The one-dimensional soft-Coulomb model of [Li–H–H]⁺

Four electrons on a continuous line repel by w(r) = 1/√(r² + 1), in atomic units. Fixed nuclei of charges 3, 1 and 1 at x = −2.5, 0.5 and 2.5 attract each with v(x) = −3/√((x + 2.5)² + 1) − 1/√((x − 0.5)² + 1) − 1/√((x − 2.5)² + 1). E is the lowest singlet. Nuclear repulsion is not included.

Bounds, including those on v, orbital energies and Onsager's cost, are rounded outwards (lower ones down, upper ones up). Gaps and the percentage recovered come from the printed numbers.

Cutting the line at ±12 with Neumann conditions can only lower E, and v ≥ −0.463 outside. With one, two, three or four electrons out there, their repulsion dropped and the rest bounded as below, the energy is at least −6.470 − 0.463 = −6.933, −5.016 − 2 × 0.463 = −5.942, −2.882 − 3 × 0.463 = −4.271 or −4 × 0.463 = −1.852. So a lower bound for |x| < 12 holds on the whole line, up to −6.933.

At the nuclei, v(−2.5) = −3 − 1/√10 − 1/√26 = −3.512, v(0.5) = −3/√10 − 1 − 1/√5 = −2.396 and v(2.5) = −3/√26 − 1/√5 − 1 = −2.036. Inside the cuts, orbitals 1 to 6 have energies of at least −2.882, −2.173, −1.826, −1.476, −1.129, −0.866. Dropping w gives E ≥ −2 × 2.882 − 2 × 2.173 = −10.110.

Onsager: w is positive definite, so the four electrons with countercharges 1.8, 1 and 0.6 at −2.5, 0.5 and 2.5 have energy ≥ 0, self-terms included. In place of their repulsion, v becomes −1.2/√((x + 2.5)² + 1) − 0.4/√((x − 2.5)² + 1), at a cost of ½(4 + 1.8² + 1² + 0.6²)w(0) + 0.6w(2) + 1.8w(3) + 1.08w(5) ≤ 5.350. The new levels inside the cuts give E ≥ −2 × 0.911 − 2 × 0.512 − 5.350 = −8.196, recovering 69% of w's effect (about 2.77).

A preliminary trial state gives E ≤ −7.33. Bazley's inequality w ≥ P[P(w + c)⁻¹P]⁻¹P − c holds for any projection P and shift c > 0. If P keeps the orbital products with energy under the cutoff −7.33 + 6c, all others stay at or above −7.33, and a finite matrix gives the bound. Projected singly, the pairs in the orbitals (1,1,2,2), even or odd under exchange, would trade means for harmonic means:
pair | number | ⟨w⟩ | 1/⟨1/(w + 0.1)⟩ − 0.1
(1,1) even | 1 | 0.778 | 0.726
(1,2) odd | 3 | 0.464 − 0.054 ≈ 0.410 | 0.366
(1,2) even | 1 | 0.464 + 0.054 ≈ 0.518 | 0.426
(2,2) even | 1 | 0.600 | 0.488
First order is about −10.110 + 0.778 + 3 × 0.410 + 0.518 + 0.600 ≈ −6.984. The cutoff −6.73 keeps 150 singlets and gives −7.348. The best trial state's main configurations in the first eight orbitals have these uncertified weights.
orbitals | energy | in that matrix's lowest state | in the best trial state
(1,1,2,2) | −2 × 2.882 − 2 × 2.173 = −10.110 | 0.5181 | 0.5158
(1,1,2,3) | −2 × 2.882 − 2.173 − 1.826 = −9.763 | 0.2856 | 0.2856
(1,1,2,4) | −2 × 2.882 − 2.173 − 1.476 = −9.413 | 0.1340 | 0.1338
(1,2,2,3) | −2.882 − 2 × 2.173 − 1.826 = −9.054 | 0.0214 | 0.0210
(1,1,2,5) | −2 × 2.882 − 2.173 − 1.129 = −9.066 | 0.0089 | 0.0087
(1,1,2,6) | −2 × 2.882 − 2.173 − 0.866 = −8.803 | 0.0046 | 0.0046
(1,2,3,3) | −2.882 − 2.173 − 2 × 1.826 = −8.707 | 0.0042 | 0.0045
all others | – | 0.0232 | 0.0260

Rayleigh–Ritz with walls at ±12 gives upper bounds, and gaps are relative to w's effect, 2.77.
c | cutoff | Neumann states | lower | upper | gap | time
0.1 | −6.73 | 150 | −7.348 | −7.335 | 0.47% | 80 ms
0.3 | −5.53 | 502 | −7.3406 | −7.3365 | 0.15% | 0.20 s
0.5 | −4.33 | 1325 | −7.3387 | −7.3369 | 0.065% | 0.98 s
So −7.3387 ≤ E ≤ −7.3369. The trial state has ⟨Σw⟩ ≈ 2.49 and largest natural occupations 1.992, 1.920, 0.076, 0.009, with 2.06, 1.09 and 0.85 electrons nearest to x = −2.5, 0.5 and 2.5.

Moving the three nuclei gives:
spacings | nuclear repulsion | that plus E
2, 1 | w(1) + 3w(2) + 3w(3) = 2.9974 | [−5.2333, −5.2285]
2.5, 1.5 | w(1.5) + 3w(2.5) + 3w(4) = 2.3965 | [−5.3443, −5.3400]
3, 2 | w(2) + 3w(3) + 3w(5) = 1.98425 | [−5.3545, −5.3526]
3.5, 2.5 | w(2.5) + 3w(3.5) + 3w(6) = 1.6888 | [−5.3340, −5.3299]
4.5, 3.5 | w(3.5) + 3w(4.5) + 3w(8) = 1.2976 | [−5.2837, −5.2761]
So along this path the total has a local minimum between (2.5, 1.5) and (3.5, 2.5).